Moment hierarchy for the spin-1/2 Heisenberg model on the bilayer prismatic pentagonal lattice, J = (1, 1, 1, 1, 1)

Spins 1/2 sit on the infinite bilayer prismatic pentagonal lattice. Its 2D cell has six sites (A1, A2, B1 to B4), and B3(−1,0) is B3 shifted by (−1,0) cells. Each cell's 13 bonds form five symmetry classes:
class 1, J₁ = 1: B1–B3, B1–B3(−1,0), B2–B4, B2–B4(−1,0) (in a layer, making chains)
class 2, J₂ = 1: A1–B2, A1–B4(0,−1), A2–B1, A2–B3(0,−1) (in a layer, making three-site paths)
class 3, J₃ = 1: A1–A1(1,0), A2–A2(1,0) (in a layer, making chains)
class 4, J₄ = 1: B1–B2, B3–B4 (rungs, making dimers)
class 5, J₅ = 1: A1–A2 (rungs, making dimers)
H = Σ J Sᵢ·Sⱼ counts each bond once, with ħ = 1. Bound the ground-state energy per site, e.

Bounds and proved ranges are rounded outwards (lower ends down, upper ends up), and a tiny safety margin can shift even round values. Gaps and percentages come from the printed numbers.

Let c₁, c₂, c₃, c₄, c₅ be the means of ⟨S·S⟩ over each class. Then e = (2/3)c₁ + (2/3)c₂ + (1/3)c₃ + (1/3)c₄ + (1/6)c₅. Squares give a first bound. Their four-spin terms cancel by S×S = iS, and an unbonded pair is given its extreme S·S.
Let S be A1's spin, and L₂ the sum over B2, B4(0,−1), L₃ the sum over A1(1,0), A1(−1,0) and L₅ the spin of A2. For U = −3.4 S − 0.5 L₂ − 0.5 L₃ − 0.5 L₅ + iS×(L₂ + 0.9 L₃ + 0.9 L₅) and V = 1.7 + S·(L₂ + 0.9 L₃ + 0.9 L₅),
  0 ≤ U†·U + V² = 11.56 + 11.6 S·L₂ + 10.87 S·L₃ + 10.87 S·L₅ + L₂² + 1.85 L₂·L₃ + 1.85 L₂·L₅ + 0.8575 L₃² + 1.715 L₃·L₅ + 0.8575 L₅².
On average S·L₂ = 2c₂, S·L₃ = 2c₃, S·L₅ = c₅, L₂² ≤ 2, L₂·L₃ ≤ 1, L₂·L₅ ≤ 0.5, L₃² ≤ 2, L₃·L₅ ≤ 0.5 and L₅² = 0.75, so 23.2 c₂ + 21.74 c₃ + 10.87 c₅ ≥ −19.550625.
Let S be B1's spin, and L₁ the sum over B3, B3(−1,0), L₂ the spin of A2 and L₄ the spin of B2. For U = −3S − 0.5 L₁ − 0.5 L₂ − 0.5 L₄ + iS×(L₁ + 0.9 L₂ + L₄) and V = 1.5 + S·(L₁ + 0.9 L₂ + L₄),
  0 ≤ U†·U + V² = 9 + 10S·L₁ + 9.39 S·L₂ + 10S·L₄ + L₁² + 1.85 L₁·L₂ + 2L₁·L₄ + 0.8575 L₂² + 1.85 L₂·L₄ + L₄².
On average S·L₁ = 2c₁, S·L₂ = c₂, S·L₄ = c₄, L₁² ≤ 2, L₁·L₂ ≤ 0.5, L₁·L₄ ≤ 0.5, L₂² = 0.75, L₂·L₄ ≤ 0.25 and L₄² = 0.75, so 20c₁ + 9.39 c₂ + 10c₄ ≥ −14.780625.
Multiplying by 0.01524 and 1/30 and adding gives e ≥ −0.79064 + R, with the remainder R = 0.0001 c₂ + 0.00202 c₃ + 0.00101 c₅ (rounded away from zero). Since c₂ ≥ −3/4, c₃ ≥ −3/4 and c₅ ≥ −3/4, R ≥ −0.00235. So e ≥ −0.7930.

Any state bounds e from above. These repeat a unit along the given cell vectors, perhaps with commuting or disjoint gates on top, so that interval arithmetic can evaluate them on the infinite lattice.
optimized unit | repeated by | e ≤
24 unentangled spins | (2,0) (1,−2) | −0.4440
24 spins with 52 commuting gates exp(−iθSᶻSᶻ), one a bond, in local axes | (2,0) (1,−2) | −0.5816
one 16-site and one 8-site cluster | (2,0) (0,2) | −0.5706
one 16-site and one 2-site cluster joined by four 4-site gates | (2,−1) (1,1) | −0.6093

The matrix ⟨P†Q⟩ over any list of operators is positive semidefinite in every state. A ground state averaged over symmetries keeps its energy, so entries can be equated under translations and 8 point operations, and many vanish or coincide by spin symmetries and time reversal. Optimizing over the remaining entries, or moments, is a semidefinite program, whose dual certificate is verified in interval arithmetic. Lists are centred on A1 and B1, with 1 included, and reach is the sum of an operator's sites' distances from the centre, in bonds. For example, with A1, B2, A1(1,0) as sites 0 to 2, the matrix's real part, summed over components, includes
P \ Q | S₀ | S₁ | S₂ | iS₀×S₁ | iS₀×S₂
S₀ | 3/4 | c₂ | c₃ | −c₂ | −c₃
S₁ | c₂ | 3/4 | ⟨S₁·S₂⟩ | c₂ | 0
S₂ | c₃ | ⟨S₁·S₂⟩ | 3/4 | 0 | c₃
iS₀×S₁ | −c₂ | c₂ | 0 | 3/8 − (1/2)c₂ | (1/2)⟨S₁·S₂⟩
iS₀×S₂ | −c₃ | 0 | c₃ | (1/2)⟨S₁·S₂⟩ | 3/8 − (1/2)c₃

rung | operators added (how many at each centre) | moments | e ≥ | relative gap to −0.6093 | uncertified c₁, c₂, c₃, c₄, c₅ | seconds
1 | Sᵢ to reach 1 (6+5) | 13 | −1.6251 | 167% | −0.75, −0.75, −0.75, −0.75, −0.75 | <0.1
2 | Sᵢ to reach 3 (44+34) | 94 | −1.3359 | 119% | −0.63, −0.55, −0.53, −0.75, −0.75 | <0.1
3 | Sᵢ·Sⱼ on bonds to reach 4 (27+20) | 182 | −0.9285 | 52% | −0.43, −0.38, −0.36, −0.54, −0.55 | <0.1
4 | Sᵢ×Sⱼ on bonds to reach 4 (27+20) | 344 | −0.6978 | 15% | −0.33, −0.30, −0.27, −0.39, −0.36 | 0.1
5 | rank-2 SᵢSⱼ on bonds to reach 4 (27+20) | 344 | −0.6978 | 15% | −0.33, −0.30, −0.27, −0.39, −0.36 | 0.2
6 | products of spins two steps apart to reach 3 (96+66) | 1036 | −0.6907 | 13% | −0.32, −0.29, −0.27, −0.39, −0.36 | 0.9
7 | three-spin products to reach 2 (40+24) | 1189 | −0.6877 | 13% | −0.32, −0.29, −0.26, −0.40, −0.37 | 1
8 | Sᵢ to reach 4 (76+63); Sᵢ·Sⱼ on bonds to reach 8 (131+106); Sᵢ×Sⱼ on bonds to reach 6 (71+53); rank-2 SᵢSⱼ on bonds to reach 6 (71+53); three-spin products to reach 4 (128+88) | 4479 | −0.6749 | 11% | −0.31, −0.28, −0.26, −0.41, −0.39 | 37
Rank 2 is the symmetric traceless part of the tensor product, and pairs two steps apart get all three products. Three-spin products live on connected triples, as Sᵢ(Sⱼ·Sₖ) and Sᵢ·(Sⱼ×Sₖ). The levels of a three-arm star require 2c₂ + c₅ ≥ −1.25, but rungs 1, 2 and 3 have −2.25, −1.85 and −1.31. Rung 4 has −0.96.

Starting from rung 7's −0.6877, each group of operators is either dropped or extended by one shell, and the extensions' gains were used to choose rung 8:
operators | e ≥ if dropped | next reach (how many) | moments | e ≥ if extended
Sᵢ | −0.7050 | 4 (76+63) | 1774 | −0.6857
Sᵢ·Sⱼ on bonds | −0.6884 | 5 (61+46) | 1527 | −0.6869
Sᵢ×Sⱼ on bonds | −0.7025 | 5 (61+46) | 1856 | −0.6818
rank-2 SᵢSⱼ on bonds | −0.6877 | 5 (61+46) | 2194 | −0.6877
products of spins two steps apart | −0.6960 | not run | – | –
three-spin products | −0.6907 | 3 (112+76) | 1509 | −0.6801
Dropping Sᵢ costs most, 0.0173 or 22% of that rung's gap. Of the extensions that were run, that of three-spin products gains most, 0.0076 or 9.7% of that rung's gap. Adding Sᵢ·Sⱼ on bonds gained 0.4074 at first, but only 0.0007 of that is lost by dropping them now.

Rung 8 raises the −0.7930 worked out above to −0.6749, with a separate certificate that isn't printed. So −0.6749 ≤ e ≤ −0.6093, which is 0.1653 to 0.2309 below the unentangled state's −0.4440. Diagonalizing 18 sites with periods (2,−1) (1,1) gives an uncertified −0.6460. Minimizing and maximizing a mean under rung 7 and e ≤ −0.6093 bounds it too.
symmetry-averaged mean | rung 8, uncertified | best trial state | proved range
c₁ | −0.305 | −0.226 | −0.455 to −0.065
c₂ | −0.276 | −0.279 | −0.487 to −0.019
c₃ | −0.256 | −0.131 | not run
c₄ | −0.412 | −0.473 | not run
c₅ | −0.386 | −0.428 | −0.701 to 0.129
S·S on A1–B1 (2 steps) | 0.173 | not run | ≥ −0.063
S·S on A1–A2(1,0) (2 steps) | 0.165 | not run | ≥ −0.258
S·S on A1–B3 (3 steps) | −0.078 | not run | −0.265 to 0.137
S·S on A1–B1(1,0) (3 steps) | −0.045 | not run | not run
S·S on A1–B3(1,0) (4 steps) | 0.016 | not run | not run

At other values of the spin S, rung 7 and a state with commuting gates, its repeating unit and angles chosen afresh for each row, give these bounds, beside the rung's uncertified means, all divided by S²:
S | e/S² ≥ | e/S² ≤ | relative gap | c₁ | c₂ | c₃ | c₄ | c₅ | S·S on A1–B1
1 | −2.2520 | −2.0411 | 10% | −1.05 | −0.95 | −0.87 | −1.28 | −1.23 | 0.72
3/2 | −2.0883 | −1.9504 | 7.1% | −0.97 | −0.87 | −0.81 | −1.18 | −1.15 | 0.73
2 | −2.0083 | −1.9059 | 5.4% | −0.94 | −0.84 | −0.78 | −1.14 | −1.12 | 0.73
5/2 | −1.9609 | −1.8795 | 4.3% | −0.92 | −0.81 | −0.77 | −1.11 | −1.09 | 0.73
3 | −1.9297 | −1.8620 | 3.6% | −0.90 | −0.80 | −0.76 | −1.09 | −1.08 | 0.73